Partition function of an Ising antiferromagnet on a 3×6 cylinder

Spins σ = ±1 on sites a to r have H = −ΣJσσ′ over 33 bonds.
J = −1: ab, ag, am, bc, bh, bn, cd, ci, co, de, dj, dp, ef, ek, eq, fl, fr, gh, gm, hi, hn, ij, io, jk, jp, kl, kq, lr, mn, no, op, pq, qr
Bound ln Z at kT = 2.

Bounds are rounded outwards (lower ones down, upper ones up), and the gaps between them come from the printed numbers.

As a trial state, keep only the tree ab, bc, ci, de, dj, ef, gh, hi, hn, ij, jk, kl, kq, lr, mn, no, pq. Correlations multiply along it, with t = tanh(1/2) = 0.4621, so the other bonds' J⟨σσ⟩ are: ag via bcih, t⁵; am via bcihn, −t⁶; bh via ci, t³; bn via cih, −t⁴; cd via ij, t³; co via ihn, −t⁴; dp via jkq, −t⁴; ek via dj, t³; eq via djk, −t⁴; fl via edjk, t⁵; fr via edjkl, −t⁶; gm via hn, t³; io via hn, t³; jp via kq, t³; op via nhijkq, t⁷; qr via kl, t³. Gibbs–Bogoliubov adds (7t³ − 4t⁴ + 2t⁵ − 2t⁶ + t⁷)/T to 18 ln 2 + 17 ln cosh(1/2), so ln Z ≥ 14.786. Retuning the tree's correlations gives 14.877, with gh moving most, to −0.61.

If a random tree contains each bond with probability ρ, then H is the mean of tree models with couplings J/ρ, and convexity bounds ln Z from above. With the two trees
am, bn, co, de, dj, ef, eq, gh, hi, io, jk, jp, kl, lr, mn, no, op
ab, ag, bc, bh, cd, ci, dp, ek, fl, fr, gm, hn, ij, io, kq, pq, qr
equally likely, ln Z ≤ 18 ln 2 + 16 ln cosh(1) + ln cosh(1/2) ≤ 19.538. Over all 20,908,800 spanning trees, ρ is the effective resistance: about 0.44 on ci, co, dj, dp, io, jp; 218/495 on bh, bn, ek, eq, hn, kq; about 0.53 on ag, am, fl, fr, gm, lr; 31/55 on cd, ij, op; 149/264 on bc, de, hi, jk, no, pq; about 0.58 on ab, ef, gh, kl, mn, qr. The unrounded values give 19.523.

Any n sites can hold Σρ ≤ n − 1, and within that limit the best ρ evens out |J|/ρ. The densest part is the whole graph, with Σ|J| = 33 for 17 tree bonds. So ln Z ≤ 18 ln 2 + 17 ln cosh(33/34) ≤ 19.474, whatever the signs.

Splitting Z by the relative signs of some spins merges them into one, which feels the sum of their fields. Each line bounds one branch's ln Z with its own best ρ, after any constant ΣJσσ′/T among the merged spins.
c = i: field −b − d − h − j − 2o; −1/2 + 17 ln 2 + 16 ln cosh(1) ≤ 18.224
c = −i: field −b − d + h + j; 1/2 + 17 ln 2 + 9 ln cosh(17/18) + 7 ln cosh(13/14) ≤ 18.477
c = i = p: field −b − 2d − h − 2j − 3o − q; −1/2 + 16 ln 2 + ln cosh(3/2) + 2 ln cosh(5/4) + 12 ln cosh(1) ≤ 17.9227
c = i = −p: field −b − h − o + q; −1/2 + 16 ln 2 + 7 ln cosh(13/14) + 5 ln cosh(9/10) + 2 ln cosh(3/4) + ln cosh(1/2) ≤ 15.6896
c = −i = p: field −b − 2d + h − o − q; 1/2 + 16 ln 2 + ln cosh(1) + 14 ln cosh(13/14) ≤ 17.3511
c = −i = −p: field −b + h + 2j + o + q; 1/2 + 16 ln 2 + ln cosh(1) + 14 ln cosh(13/14) ≤ 17.3511
The table sums Z over these branches and those of further splits, giving each its own retuned tree for the lower bound. The spins are picked greedily for the upper bound, in an untimed search. Gaps are relative to ln Z − 18 ln 2, which by enumeration is 3.586.
spins merged | ln Z ≥ | ln Z ≤ | gap | time
ci | 14.959 | 19.052 | 114% | 0.2 s
cip | 15.304 | 18.728 | 95% | 0.4 s
cipn | 15.489 | 18.360 | 80% | 0.6 s
cipnd | 15.523 | 18.087 | 72% | 1 s
cipndk | 15.706 | 17.648 | 54% | 2 s
cipndkh | 15.768 | 17.457 | 47% | 4 s
cipndkha | 15.879 | 17.063 | 33% | 6 s

Of six rings of 3 bonds, all are frustrated; of 15 rings of 4 bonds, none is frustrated. Enumeration gives the levels −21 (×6), −19 (×60), −17 (×300), −15 (×1002), … and ln Z = 16.063. Bethe's choice ρ = 1 gives 16.440. At other temperatures, without branching, ln Z is bounded as follows.
T | tree ≥ | exact | reweighted ≤
8 | 12.61 | 12.73 | 12.98
4 | 13.02 | 13.44 | 14.41
1 | 23.16 | 24.15 | 34.04
1/2 | 42.85 | 43.97 | 66.71